The first gap of the optical superlattice −0.8 cos 2x − 0.8 cos 6x + 2 cos 8x

An atom on the infinite line has H = −d²/dx² + V with V = −0.8 cos 2x − 0.8 cos 6x + 2 cos 8x, of period π, in recoil units. Bound the gap between bands 1 and 2.

Bounds are rounded outwards (lower ones down, upper ones up). Percentages, and bounds on the gap for this V, come from the printed numbers.

V is even, so by Floquet theory gap n lies between the levels aₙ and bₙ that grow out of cos nx and sin nx. Here they are a₁ and b₁, of antiperiod π. Subdividing the period proves V ≥ v = −2.1, against −3.6 from the amplitudes alone.

a₁ is the lowest level among cos x, cos 3x, cos 5x, …, where
V cos x = −0.4 cos x − 0.4 cos 3x − 0.4 cos 5x + 0.6 cos 7x + cos 9x
V cos 3x = −0.4 cos x − 0.4 cos 3x + 0.6 cos 5x − 0.4 cos 9x + cos 11x
V cos 5x = −0.4 cos x + 0.6 cos 3x − 0.4 cos 7x − 0.4 cos 11x + cos 13x
Twice the mean of f(H − E)g, for f and g up to cos 5x, is the matrix

  [0.6 − E, −0.4, −0.4]
  [−0.4, 8.6 − E, 0.6]
  [−0.4, 0.6, 25 − E]

At E = 0.575 its pivots in Gaussian elimination (exact in sign) are 0.0250, 1.63 and −2.68. As one is negative, min–max gives a₁ < 0.575. On the omitted waves H − E ≥ q² + v − E, where q ≥ 7 is the wave number. So the Schur complement is at least the matrix minus Σ uuᵀ/(q² + v − E), with u each wave's column of couplings. For the lower bound take E = 0.554:

omitted | u | denominator
cos 7x | (0.6, 0, −0.4) | 49 − 2.1 − 0.554 = 46.346
cos 9x | (1, −0.4, 0) | 81 − 2.1 − 0.554 = 78.346
cos 11x | (0, 1, −0.4) | 121 − 2.1 − 0.554 = 118.346
cos 13x | (0, 0, 1) | 169 − 2.1 − 0.554 = 166.346

The entries that change are
(1, 1): 0.046 − 0.36/46.346 − 1/78.346 ≈ 0.025468
(1, 2): −0.4 + 0.4/78.346 ≈ −0.394894
(1, 3): −0.4 + 0.24/46.346 ≈ −0.394822
(2, 2): 8.046 − 0.16/78.346 − 1/118.346 ≈ 8.035508
(2, 3): 0.6 + 0.4/118.346 ≈ 0.603380
(3, 3): 24.446 − 0.16/46.346 − 0.16/118.346 − 1/166.346 ≈ 24.435184

The pivots become 0.0255, 1.91 and 2.39. As none is negative, a₁ ≥ 0.554.

b₁ is the lowest level among sin x, sin 3x, sin 5x, …, where
V sin x = 0.4 sin x − 0.4 sin 3x + 0.4 sin 5x − 1.4 sin 7x + sin 9x
V sin 3x = −0.4 sin x + 0.4 sin 3x − 1.4 sin 5x − 0.4 sin 9x + sin 11x
V sin 5x = 0.4 sin x − 1.4 sin 3x − 0.4 sin 7x − 0.4 sin 11x + sin 13x
Up to sin 5x the matrix is

  [1.4 − E, −0.4, 0.4]
  [−0.4, 9.4 − E, −1.4]
  [0.4, −1.4, 25 − E]

At E = 1.376 its pivots are 0.0240, 1.36 and −3.48. As one is negative, b₁ < 1.376. For the lower bound take E = 1.32:

omitted | u | denominator
sin 7x | (−1.4, 0, −0.4) | 49 − 2.1 − 1.32 = 45.58
sin 9x | (1, −0.4, 0) | 81 − 2.1 − 1.32 = 77.58
sin 11x | (0, 1, −0.4) | 121 − 2.1 − 1.32 = 117.58
sin 13x | (0, 0, 1) | 169 − 2.1 − 1.32 = 165.58

The entries that change are
(1, 1): 0.08 − 1.96/45.58 − 1/77.58 ≈ 0.02411
(1, 2): −0.4 + 0.4/77.58 ≈ −0.39484
(1, 3): 0.4 − 0.56/45.58 ≈ 0.38771
(2, 2): 8.08 − 0.16/77.58 − 1/117.58 ≈ 8.06943
(2, 3): −1.4 + 0.4/117.58 ≈ −1.39660
(3, 3): 23.68 − 0.16/45.58 − 0.16/117.58 − 1/165.58 ≈ 23.66909

The pivots become 0.0241, 1.60 and 2.13. As none is negative, b₁ ≥ 1.32.

So 0.745 ≤ b₁ − a₁ ≤ 0.822. With other numbers of waves in each sector:

waves | a₁ | b₁ | uncertainty/gap | time
1 | [0.547, 0.601] | [1.308, 1.401] | 19% | 2 ms
2 | [0.553, 0.581] | [1.319, 1.381] | 12% | 2 ms
3 | [0.554, 0.575] | [1.320, 1.376] | 10% | 2 ms
4 | [0.554, 0.568] | [1.322, 1.335] | 3.5% | 2 ms
5 | [0.555115, 0.555138] | [1.322904, 1.322942] | 0.0079% | 2 ms
6 | [0.5551162, 0.5551195] | [1.3229049, 1.3229145] | 0.0017% | 2 ms
7 | [0.55511632, 0.55511708] | [1.3229049, 1.3229107] | 0.00085% | 2 ms

The gap therefore lies in [0.76778782, 0.76779438].

A band's Wannier function is centred on x = 0 if its two edges have the same parity, and on π/2 otherwise (Kohn, Zak). Certified with up to 24 waves, and rounded outwards:

band | bottom | top | centre
1 | a₀ ≥ −0.113 | a₁ ≤ 0.556 | 0
2 | b₁ ≥ 1.322 | b₂ ≤ 3.956 | 0
3 | a₂ ≥ 3.981 | a₃ ≤ 8.585 | 0

Changing one amplitude:

amplitude of cos 8x | a₁ − b₁
−2 | [−0.835, −0.834]
0 | [−0.802, −0.801]
1 | [−0.785, −0.784]
2 | [−0.768, −0.767]
4 | [−0.735, −0.734]
6 | [−0.702, −0.701]